Closed-form bounds for a C₂₄H₁₆ hydrocarbon with five hexagons in the Hubbard model

The molecule is C₂₄H₁₆, with the SMILES c1ccc(-c2c3ccccc3cc3cc4ccccc4cc23)cc1. Its 24 carbons, numbered in that order, have one π orbital each, and the 28 bonds are 1–2–…–22, 23–24, 1–24, 4–23, 5–22, 6–11, 13–22 and 15–20. The Hamiltonian is H = −t Σ hᵢⱼ + U Σ nᵢ↑nᵢ↓, where hᵢⱼ = Σσ (c†ᵢσ cⱼσ + h.c.) hops along a bond. Here t = 1 and U = 12, so energies are in units of t.

We bracket E₀, the lowest energy of this finite lattice model with 24 π electrons, from the bond graph and its spectrum. Working figures are rounded, while bounds come from interval arithmetic.

Bounds are rounded outwards (lower ones down, upper ones up), and working figures to the nearest. Gaps and percentages come from the printed bounds.

The graph is bipartite, with the 12 atoms 1, 3, 5, 7, 9, 11, 13, 15, 17, 19, 21 and 23 on one sublattice and 12 on the other, so by Lieb's theorem the ground state has spin 0. Its adjacency matrix A has no zero eigenvalues, and the eigenvalues are ±x, where y = x² solves y¹² − 28y¹¹ + 338y¹⁰ − … + 100 = 0. So x = 2.53326, 2.23185, 2.05816, 1.77471, 1.53127, 1.32388, 1.22809, 1 (three times), 0.73496 and 0.26464. Dropping the repulsion gives E₀ ≥ −2Σx ≥ −33.362.

Langer and Mattis's bound splits H − 72 by spin, into two copies of Tσ + 3Σsᵢ(nᵢσ − ½), where Tσ is one spin's hopping and sᵢ = 2nᵢ,−σ − 1 = ±1 is conserved. With s the diagonal matrix of those signs, each is at least −½tr√(A² + 9 − 3(As + sA)). Changing sign on one sublattice reverses only the last term, so by concavity it can be dropped:
E₀ ≥ 72 − tr√(A² + 9) ≈ 72 − 2(3.92650 + 3.73914 + 3.63813 + 3.48563 + 3.36820 + 3.27912 + 3.24164 + 3×3.16228 + 3.08872 + 3.01165) = −8.53114, and the certified bound is E₀ ≥ −8.532.

Counting closed walks avoids the eigenvalues. From tr A² = 56, Jensen's inequality gives E₀ ≥ 72 − 24√(7/3 + 9) ≥ −8.797. The graph has 28 bonds, 40 two-bond paths, 58 three-bond paths, eight three-armed stars and five 6-cycles, so tr A⁴ = 2×28 + 4×40 = 216 and tr A⁶ = 2×28 + 12×40 + 6×58 + 12×8 + 12×5 = 1040. The Gauss rule with these moments of y = x² has nodes at the roots of 32y² − 201y + 181, 1.0895 and 5.1918, with weights 16.7229 and 7.2771. It can only overestimate √(y + 9), whose fourth derivative is negative, so E₀ ≥ −8.533, which recovers 99.6% of the 0.265 that Jensen lost.

For upper bounds, let the two spins fill the negative levels of −A with opposite staggered potentials ±Δ. At Δ = 5.8, with ω = √(x² + Δ²), each eigenvalue ±x contributes −x²/ω to the hopping energy and Δ/ω to the total staggered moment.

x | eigenvalues | ω | x²/ω | Δ/ω
2.53326 | 2 | 6.32909 | 1.01395 | 0.91640
2.23185 | 2 | 6.21459 | 0.80153 | 0.93329
2.05816 | 2 | 6.15435 | 0.68830 | 0.94242
1.77471 | 2 | 6.06544 | 0.51927 | 0.95624
1.53127 | 2 | 5.99873 | 0.39088 | 0.96687
1.32388 | 2 | 5.94917 | 0.29461 | 0.97493
1.22809 | 2 | 5.92859 | 0.25440 | 0.97831
1.00000 | 6 | 5.88558 | 0.16991 | 0.98546
0.73496 | 2 | 5.84638 | 0.09239 | 0.99207
0.26464 | 2 | 5.80603 | 0.01206 | 0.99896

The hopping energy is −9.15424, and the moment per atom is m = 0.967989. Each atom's double occupancy is (1 − mᵢ²)/4, and uneven moments only lower the total, so this spin-density wave's repulsion is at most 72(1 − m²) ≈ 4.53581, and E₀ ≤ −4.618.

A product of singlets puts the six-electron ground state on the hexagons {1, 2, 3, 4, 23, 24}, {5, 6, 11, 12, 13, 22} and {15, 16, 17, 18, 19, 20} (at most −1.3998 each) and the two-electron one on 7–8 and 9–10 (6 − √40 = −0.3246 each), and leaves one electron on each of atoms 14 and 21. The other eight bonds average to zero, so E₀ ≤ −4.848.

With the product of singlets, −8.532 ≤ E₀ ≤ −4.848, a gap of 76% of that state's binding energy from separate atoms. The ground state is also a trial state at any other U′, with energy E₀ + (U′ − 12)D, where D = Σ⟨nᵢ↑nᵢ↓⟩. Langer and Mattis's bound is −14.377 at U′ = 6 and −2.917 at U′ = 38, so (−2.917 + 4.848)/26 ≤ D ≤ (−4.848 + 14.377)/6. The mean double occupancy D/24 therefore lies between 0.003 and 0.067.